From DQG towards DQG+T1+T2, one inequality at a time: triplet CoOH, (10e, 7o)

The model geometry, chosen for the triplet, is Cs, with these bond lengths in Å: Co–O 1.74; O–H 0.98. Angle: H–O–Co 109°. H is the Coulomb Hamiltonian of 10 electrons in the 7 natural orbitals of a ³A″ CASSCF/cc-pVDZ solution, with 13 inner orbitals (10 a′, 3 a″) kept full. This finite model is defined by its integrals in double precision, and its lower bounds say nothing about the continuum.

Orbitals (Cs labels; main atomic weights):
1 (a′): O 2p
2 (a′), 3 (a″): Co 3d
4 (a′): on Co; Co 3d 52%, Co 4s 45%
5 (a″), 6 (a′): Co 3d
7 (a′): on Co; Co 3d 43%, Co 4s 40%

The determinant Φ with occupations |2222110⟩ and unpaired spins up lies at −1456.7513 hartree. E is H's lowest triplet eigenvalue, in millihartree (mEh) from there, and −E will be called the correlation energy. Starting from the DQG lower bound, how much does each short violated inequality of type T1 or T2 buy?

Energy bounds are rounded outwards (lower ones down, upper ones up). The gaps and percentages that follow come from the printed numbers.

⟨H⟩ is linear in the one- and two-electron density matrices (the moments), so its minimum under conditions that every state obeys is a lower bound, here certified in interval arithmetic. The minimizing moments are called the optimum. With annihilators a, occupations n = a†a and their total N, ⟨B†B⟩ ≥ 0 for any linear combination B of monomials aa (D), a†a† (Q) or a†a (G). For aaa (T1) or a†aa (T2), the three-electron terms cancel in ⟨B†B + BB†⟩ ≥ 0. The moments are averaged over the triplet (Ψ's below, too), and obey the sum rules ⟨S²⟩ = 2 and ⟨X(N − 10)⟩ = 0 for X = 1 or a†a.

Full CI (110 ³A″ functions) gives a state Ψ with the leading weights |2222110⟩ 0.511, |2221111⟩ 0.212, |2220112⟩ 0.177, |2112220⟩ 0.050, |2111221⟩ 0.019, |2110222⟩ 0.016 and occupations 1.999, 1.909, 1.908, 1.373, 1.091, 1.086, 0.634. With such a weight, Φ may lie well above the Hartree–Fock determinant, which would make relative gaps look smaller. Another triplet lies only about 3.3 mEh higher, so an optimum may resemble a mixture of states more than Ψ. Ψ proves E ≤ −107.50 and is numerically exact, so a lower bound's gap to that is its own slack. DQG gives E ≥ −128.10, a gap of 19% of the correlation energy, and DQG+T1+T2 gives E ≥ −110.49 (2.8%, in 1.6 s). Each step below finds a few monomials that expose a violation in the last optimum, imposes the condition on all their combinations (a small block of its matrix), and minimizes again. Progress is given as a share of the way from DQG to DQG+T1+T2. Moments are uncertified, and those of the DQG optimum include the occupations 1.998, 1.536, 1.477, 1.496, 1.334, 1.441, 0.718.

Step 1. The optimum violates T2 on orbitals 4 [on Co], 6 [Co 3d] and 7 [on Co]. For B = a†₆↓a₇↑a₄↑ (braces are anticommutators), {B†, B} = n₄↑(1−n₆↓)n₇↑ + (1−n₄↑)n₆↓(1−n₇↑) = n₆↓ − n₄↑n₆↓ + n₄↑n₇↑ − n₆↓n₇↑ has the mean 0.046 in Ψ, but −0.031 in that optimum. Then E ≥ −128.04, up by 0.06, and 0.3% of the way.

Step 2. The optimum violates T2 on orbitals 3, 5 [Co 3d] and 7 [on Co]. Take B₁ = a†₇↓a₇↑a₅↑ and B₂ = a†₇↓a₇↑a₃↑.
rounded mean of | Ψ | after step 1
{B₁†, B₁} = n₅↑n₇↑(1−n₇↓) + (1−n₅↑)(1−n₇↑)n₇↓ = n₇↓ + n₅↑n₇↑ − n₅↑n₇↓ − n₇↑n₇↓ | 0.084 | 0.057
{B₂†, B₂} = n₃↑n₇↑(1−n₇↓) + (1−n₃↑)(1−n₇↑)n₇↓ | 0.115 | 0.006
{B₁†, B₂} = [n₇↑(1−n₇↓) − (1−n₇↑)n₇↓]a†₅↑a₃↑ = (n₇↑ − n₇↓)a†₅↑a₃↑ | 0.001 | 0.044
In the last column the cross term's size exceeds the Cauchy–Schwarz limit √(0.057×0.006) = 0.018. For B = B₁ − B₂, ⟨B†B + BB†⟩ = 0.057 + 0.006 − 2×0.044 = −0.025, against 0.197 in Ψ. Then E ≥ −128.02, up by 0.02, and 0.5% of the way.

Step 3. The optimum violates T2 on orbitals 3 [Co 3d], 4 [on Co], 5 [Co 3d] and 7 [on Co]. Take B₁ = a†₅↓a₇↑a₄↑ and B₂ = a†₃↓a₇↑a₄↑.
rounded mean of | Ψ | after step 2
{B₁†, B₁} = n₄↑(1−n₅↓)n₇↑ + (1−n₄↑)n₅↓(1−n₇↑) = n₅↓ − n₄↑n₅↓ + n₄↑n₇↑ − n₅↓n₇↑ | 0.045 | 0.030
{B₂†, B₂} = (1−n₃↓)n₄↑n₇↑ + n₃↓(1−n₄↑)(1−n₇↑) | 0.076 | −0.008
{B₁†, B₂} = −[n₄↑n₇↑ − (1−n₄↑)(1−n₇↑)]a†₃↓a₅↓ = (1 − n₄↑ − n₇↑)a†₃↓a₅↓ | 0.001 | 0.040
The last column's −0.008 for B₂ is already impossible, and the cross term makes it worse. For B = B₁ − B₂, ⟨B†B + BB†⟩ = 0.030 − 0.008 − 2×0.040 = −0.058, against 0.119 in Ψ. Then E ≥ −127.88, up by 0.14, and 1.2% of the way.

Step 4. The optimum violates T2 on orbitals 2 [Co 3d], 4 [on Co], 6 [Co 3d] and 7 [on Co]. Take B₁ = a†₂↓a₇↑a₄↑ and B₂ = a†₆↓a₇↑a₄↑.
rounded mean of | Ψ | after step 3
{B₁†, B₁} = (1−n₂↓)n₄↑n₇↑ + n₂↓(1−n₄↑)(1−n₇↑) = n₂↓ − n₂↓n₄↑ − n₂↓n₇↑ + n₄↑n₇↑ | 0.077 | 0.056
{B₂†, B₂} = n₄↑(1−n₆↓)n₇↑ + (1−n₄↑)n₆↓(1−n₇↑) | 0.046 | 0.000
{B₁†, B₂} = −[n₄↑n₇↑ − (1−n₄↑)(1−n₇↑)]a†₆↓a₂↓ = (1 − n₄↑ − n₇↑)a†₆↓a₂↓ | 0.001 | 0.046
In the last column B₂ has a mean square of about zero, which by Cauchy–Schwarz leaves no room for such a cross term. For B = B₁ − B₂, ⟨B†B + BB†⟩ = 0.056 + 0.000 − 2×0.046 = −0.036, against 0.121 in Ψ. Then E ≥ −127.77, up by 0.11, and 1.9% of the way.

Step 5. The optimum violates T2 on orbitals 4 [on Co], 5, 6 [Co 3d] and 7 [on Co]. Take B₁ = a†₅↓a₅↑a₄↑, B₂ = a†₆↓a₆↑a₄↑ and B₃ = a†₄↓a₇↑a₄↑.
rounded mean of | Ψ | after step 4
{B₁†, B₁} = n₄↑n₅↑(1−n₅↓) + (1−n₄↑)(1−n₅↑)n₅↓ = n₅↓ + n₄↑n₅↑ − n₄↑n₅↓ − n₅↑n₅↓ | 0.422 | 0.289
{B₂†, B₂} = n₄↑n₆↑(1−n₆↓) + (1−n₄↑)(1−n₆↑)n₆↓ | 0.417 | 0.260
{B₃†, B₃} = n₄↑(1−n₄↓)n₇↑ + (1−n₄↑)n₄↓(1−n₇↑) | 0.157 | 0.049
{B₁†, B₂} = [n₄↑ + (1−n₄↑)]a†₅↑a†₆↓a₆↑a₅↓ = a†₅↑a†₆↓a₆↑a₅↓ | 0.150 | 0.061
{B₁†, B₃} = −[n₄↑ + (1−n₄↑)]a†₄↓a†₅↑a₇↑a₅↓ = −a†₄↓a†₅↑a₇↑a₅↓ | 0.174 | 0.110
{B₂†, B₃} = −[n₄↑ + (1−n₄↑)]a†₄↓a†₆↑a₇↑a₆↓ = −a†₄↓a†₆↑a₇↑a₆↓ | 0.176 | 0.092
For B = B₁ + B₂ − 3B₃, the last column gives ⟨B†B + BB†⟩ = 0.289 + 0.260 + 9×0.049 + 2×0.061 − 6×0.110 − 6×0.092 = −0.100, against 0.452 in Ψ. Then E ≥ −127.73, up by 0.04, and 2.1% of the way.

Step 6. The optimum violates T2 on orbitals 3 [Co 3d], 4 [on Co], 6 [Co 3d] and 7 [on Co]. Take B₁ = a†₆↓a₆↑a₄↑, B₂ = a†₃↓a₄↑a₃↑ and B₃ = a†₄↓a₇↑a₄↑.
rounded mean of | Ψ | after step 5
{B₁†, B₁} = n₄↑n₆↑(1−n₆↓) + (1−n₄↑)(1−n₆↑)n₆↓ = n₆↓ + n₄↑n₆↑ − n₄↑n₆↓ − n₆↑n₆↓ | 0.417 | 0.261
{B₂†, B₂} = n₃↑(1−n₃↓)n₄↑ + (1−n₃↑)n₃↓(1−n₄↑) | 0.042 | 0.242
{B₃†, B₃} = n₄↑(1−n₄↓)n₇↑ + (1−n₄↑)n₄↓(1−n₇↑) | 0.157 | 0.054
{B₁†, B₂} = −[n₄↑ + (1−n₄↑)]a†₃↓a†₆↑a₆↓a₃↑ = −a†₃↓a†₆↑a₆↓a₃↑ | −0.001 | −0.011
{B₁†, B₃} = −[n₄↑ + (1−n₄↑)]a†₄↓a†₆↑a₇↑a₆↓ = −a†₄↓a†₆↑a₇↑a₆↓ | 0.176 | 0.090
{B₂†, B₃} = −[n₄↑ + (1−n₄↑)]a†₃↑a†₄↓a₇↑a₃↓ = −a†₃↑a†₄↓a₇↑a₃↓ | −0.017 | −0.090
For B = B₁ − B₂ − 3B₃, the last column gives ⟨B†B + BB†⟩ = 0.261 + 0.242 + 9×0.054 + 2×0.011 − 6×0.090 − 6×0.090 = −0.069, against 0.716 in Ψ. Then E ≥ −127.72, up by 0.01, and 2.2% of the way.

Step 7. The optimum violates T2 on orbitals 3 [Co 3d], 4 [on Co], 5, 6 [Co 3d] and 7 [on Co]. Take B₁ = a†₅↓a₅↑a₄↑, B₂ = a†₆↓a₆↑a₄↑, B₃ = a†₃↓a₄↑a₃↑ and B₄ = a†₄↓a₇↑a₄↑.
rounded mean of | Ψ | after step 6
{B₁†, B₁} = n₄↑n₅↑(1−n₅↓) + (1−n₄↑)(1−n₅↑)n₅↓ = n₅↓ + n₄↑n₅↑ − n₄↑n₅↓ − n₅↑n₅↓ | 0.422 | 0.290
{B₂†, B₂} = n₄↑n₆↑(1−n₆↓) + (1−n₄↑)(1−n₆↑)n₆↓ | 0.417 | 0.263
{B₃†, B₃} = n₃↑(1−n₃↓)n₄↑ + (1−n₃↑)n₃↓(1−n₄↑) | 0.042 | 0.246
{B₄†, B₄} = n₄↑(1−n₄↓)n₇↑ + (1−n₄↑)n₄↓(1−n₇↑) | 0.157 | 0.056
{B₁†, B₂} = [n₄↑ + (1−n₄↑)]a†₅↑a†₆↓a₆↑a₅↓ = a†₅↑a†₆↓a₆↑a₅↓ | 0.150 | 0.060
{B₁†, B₃} = −[n₄↑ + (1−n₄↑)]a†₃↓a†₅↑a₅↓a₃↑ = −a†₃↓a†₅↑a₅↓a₃↑ | 0.000 | −0.052
{B₁†, B₄} = −[n₄↑ + (1−n₄↑)]a†₄↓a†₅↑a₇↑a₅↓ = −a†₄↓a†₅↑a₇↑a₅↓ | 0.174 | 0.106
{B₂†, B₃} = −[n₄↑ + (1−n₄↑)]a†₃↓a†₆↑a₆↓a₃↑ = −a†₃↓a†₆↑a₆↓a₃↑ | −0.001 | −0.011
{B₂†, B₄} = −[n₄↑ + (1−n₄↑)]a†₄↓a†₆↑a₇↑a₆↓ = −a†₄↓a†₆↑a₇↑a₆↓ | 0.176 | 0.087
{B₃†, B₄} = −[n₄↑ + (1−n₄↑)]a†₃↑a†₄↓a₇↑a₃↓ = −a†₃↑a†₄↓a₇↑a₃↓ | −0.017 | −0.085
For B = B₁ + B₂ − B₃ − 3B₄, the last column gives ⟨B†B + BB†⟩ = 0.290 + 0.263 + 0.246 + 9×0.056 + 2×0.060 + 2×0.052 − 6×0.106 + 2×0.011 − 6×0.087 − 6×0.085 = −0.119, against 0.394 in Ψ. Then E ≥ −127.56, up by 0.16, and 3.1% of the way.

Step 8. The optimum violates T2 on orbitals 2, 3 [Co 3d], 4 [on Co], 5 [Co 3d] and 7 [on Co]. Take B₁ = a†₃↓a₄↓a₄↑, B₂ = a†₂↓a₇↑a₅↓, B₃ = a†₅↓a₇↑a₄↓ and B₄ = a†₃↓a₇↑a₄↓, with {B₁†, B₂} = {B₂†, B₃} = 0.
rounded mean of | Ψ | after step 7
{B₁†, B₁} = (1−n₃↓)n₄↑n₄↓ + n₃↓(1−n₄↑)(1−n₄↓) = n₃↓ − n₃↓n₄↑ − n₃↓n₄↓ + n₄↑n₄↓ | 0.2133 | 0.3279
{B₂†, B₂} = (1−n₂↓)n₅↓n₇↑ + n₂↓(1−n₅↓)(1−n₇↑) | 0.3414 | 0.2477
{B₃†, B₃} = n₄↓(1−n₅↓)n₇↑ + (1−n₄↓)n₅↓(1−n₇↑) | 0.0397 | 0.0677
{B₄†, B₄} = (1−n₃↓)n₄↓n₇↑ + n₃↓(1−n₄↓)(1−n₇↑) | 0.0417 | 0.0215
{B₁†, B₃} = −[n₄↓ + (1−n₄↓)]a†₄↑a†₅↓a₇↑a₃↓ = −a†₄↑a†₅↓a₇↑a₃↓ | 0.0021 | −0.0065
{B₁†, B₄} = −[(1−n₃↓)n₄↓ − n₃↓(1−n₄↓)]a†₄↑a₇↑ = (n₃↓ − n₄↓)a†₄↑a₇↑ | −0.0063 | −0.0429
{B₂†, B₄} = −[n₇↑ + (1−n₇↑)]a†₃↓a†₅↓a₄↓a₂↓ = −a†₃↓a†₅↓a₄↓a₂↓ | 0.0000 | 0.0330
{B₃†, B₄} = −[n₄↓n₇↑ − (1−n₄↓)(1−n₇↑)]a†₃↓a₅↓ = (1 − n₄↓ − n₇↑)a†₃↓a₅↓ | 0.0006 | 0.0354
For B = B₁ − B₂ − 3B₃ + 6B₄, the last column gives ⟨B†B + BB†⟩ = 0.3279 + 0.2477 + 9×0.0677 + 36×0.0215 + 6×0.0065 − 12×0.0429 − 12×0.0330 − 36×0.0354 = −0.1873, against 2.3034 in Ψ. Then E ≥ −127.56, with no visible gain.

Some later steps, taken in the same way:
step | type | the block's lowest eigenvalue | E ≥ | of the way | gap over −E
10 | T2 | −0.0042 | −127.54 | 3.2% | 19%
15 | T2 | −0.0021 | −127.50 | 3.4% | 19%
20 | T2 | −0.00015 | −127.50 | 3.4% | 19%
23 | T2 | −0.000018 | −127.50 | 3.4% | 19%

At step 10, withdrawing the block of step 1, 2, 3, 4, 5, 6, 7 or 8 would cost under 0.01, under 0.01, 0.03, 0.08, under 0.01, under 0.01, 0.12 or 0.01 mEh. After step 23 the search finds nothing more to add. After step 23, the whole matrices still have an eigenvalue of −0.0093 in T1 and −0.12 in T2.